Uncertainty principles compared for a cubic potential in three dimensions

(a) A particle in three dimensions has H = −∇² + V with V = 4r³ + r²/2 − r/2 (ħ²/2m = 1). E₀ is its lowest energy. Find which inequalities for the kinetic energy T bound E₀, and how well.
(b) As in (a), with V = 4r³ + 9r² − r/2.

Bounds are rounded outwards (lower ones down, upper ones up). Gaps and percentages come from the rounded numbers as printed.

(a) The ground state has no node, so work among radial states. Here ∇²ψ = ψ″ + 2ψ′/r, with weight r².

The radial field r^q has divergence (q + 2)r^(q − 1), so Cauchy–Schwarz gives 4T⟨r^(2q)⟩ ≥ (q + 2)²⟨r^(q − 1)⟩². The power means ⟨r^k⟩^(1/k) grow with k.

Hardy, q = −1. T ≥ (1/4)⟨1/r²⟩, so H ≥ U = 4r³ + r²/2 − r/2 + 1/(4r²), and
  r²(U − 21/16) = 4r⁵ + r⁴/2 − r³/2 − 21r²/16 + 1/4 = r(r − 1/2)²(4r² + 9r/2 + 3) + (9/16)(r − 2/3)² ≥ 0
gives E₀ ≥ 21/16 > 1.312.

Coulomb, q = 0. With s = 1/⟨1/r⟩, T ≥ 1/s². But ⟨r⟩ ≥ s points the wrong way for −r/2, so the minimum of 4s³ + s²/2 − s/2 + 1/s², about 3.307, is not shown to be a bound.

Heisenberg, q = 1. With s = √⟨r²⟩, T ≥ 9/(4s²), while ⟨r³⟩ ≥ s³, ⟨r²⟩ = s² and ⟨r⟩ ≤ s. So ⟨H⟩ ≥ F = 4s³ + s²/2 − s/2 + 9/(4s²), and
  s²(F − 65/12) = 4s⁵ + s⁴/2 − s³/2 − 65s²/12 + 9/4 = s(s − 5/6)²(4s² + 43s/6 + 26/3) + (875/216)(s − 26/35)² + 11/756 ≥ 0
gives E₀ ≥ 65/12 > 5.416.

Upper bound. The mean energy of any trial state is at least E₀. The state ψ = e^(−a²r²/2) has ⟨rⁿ⁺²⟩/⟨rⁿ⟩ = (n + 3)/(2a²) and ⟨r⟩ = 2/(√π·a), and kinetic energy 3a²/2. So ⟨H⟩ = 3a²/2 + 16/(√π·a³) + 3/(4a²) − 1/(√π·a), which has a minimum near a = 1.56, and a = 8/5 gives E₀ ≤ 96/25 + 125/(32√π) + 75/256 − 5/(8√π) < 5.985.

So 5.416 ≤ E₀ ≤ 5.985, a gap of 9.5% of the zero-point energy (6.00). Numerically (uncertified) E₀ ≈ 5.9536. On the same scale the lower bounds 1.312 and 5.416 miss it by 77% and 9.0%, and the upper by 0.52%.

(b) Hardy, q = −1. T ≥ (1/4)⟨1/r²⟩, so H ≥ U = 4r³ + 9r² − r/2 + 1/(4r²), and
  r²(U − 76/25) = 4r⁵ + 9r⁴ − r³/2 − 76r²/25 + 1/4 = (r − 2/5)²(4r³ + 61r²/5 + 431r/50 + 706/4625) + (324/185)(r − 323/900)² ≥ 0
gives E₀ ≥ 76/25 = 3.04.

Coulomb, q = 0. With s = 1/⟨1/r⟩, T ≥ 1/s². But ⟨r⟩ ≥ s points the wrong way for −r/2, so the minimum of 4s³ + 9s² − s/2 + 1/s², about 6.414, is not shown to be a bound.

Heisenberg, q = 1. With s = √⟨r²⟩, T ≥ 9/(4s²), while ⟨r³⟩ ≥ s³, ⟨r²⟩ = s² and ⟨r⟩ ≤ s. So ⟨H⟩ ≥ F = 4s³ + 9s² − s/2 + 9/(4s²), and
  s²(F − 59/6) = 4s⁵ + 9s⁴ − s³/2 − 59s²/6 + 9/4 = (s − 2/3)²(4s³ + 43s²/3 + 101s/6 + 283/210) + (4624/945)(s − 79/136)² ≥ 0
gives E₀ ≥ 59/6 > 9.833.

Upper bound. The state ψ = e^(−a²r²/2) has ⟨rⁿ⁺²⟩/⟨rⁿ⟩ = (n + 3)/(2a²) and ⟨r⟩ = 2/(√π·a), and kinetic energy 3a²/2. So ⟨H⟩ = 3a²/2 + 16/(√π·a³) + 27/(2a²) − 1/(√π·a), which has a minimum near a = 1.91, and a = 19/10 gives E₀ ≤ 1083/200 + 16000/(6859√π) + 1350/361 − 10/(19√π) < 10.174.

So 9.833 ≤ E₀ ≤ 10.174, a gap of 3.3% of the zero-point energy (10.2). Numerically (uncertified) E₀ ≈ 10.1680. On the same scale the lower bounds 3.040 and 9.833 miss it by 70% and 3.3%, and the upper by 0.059%.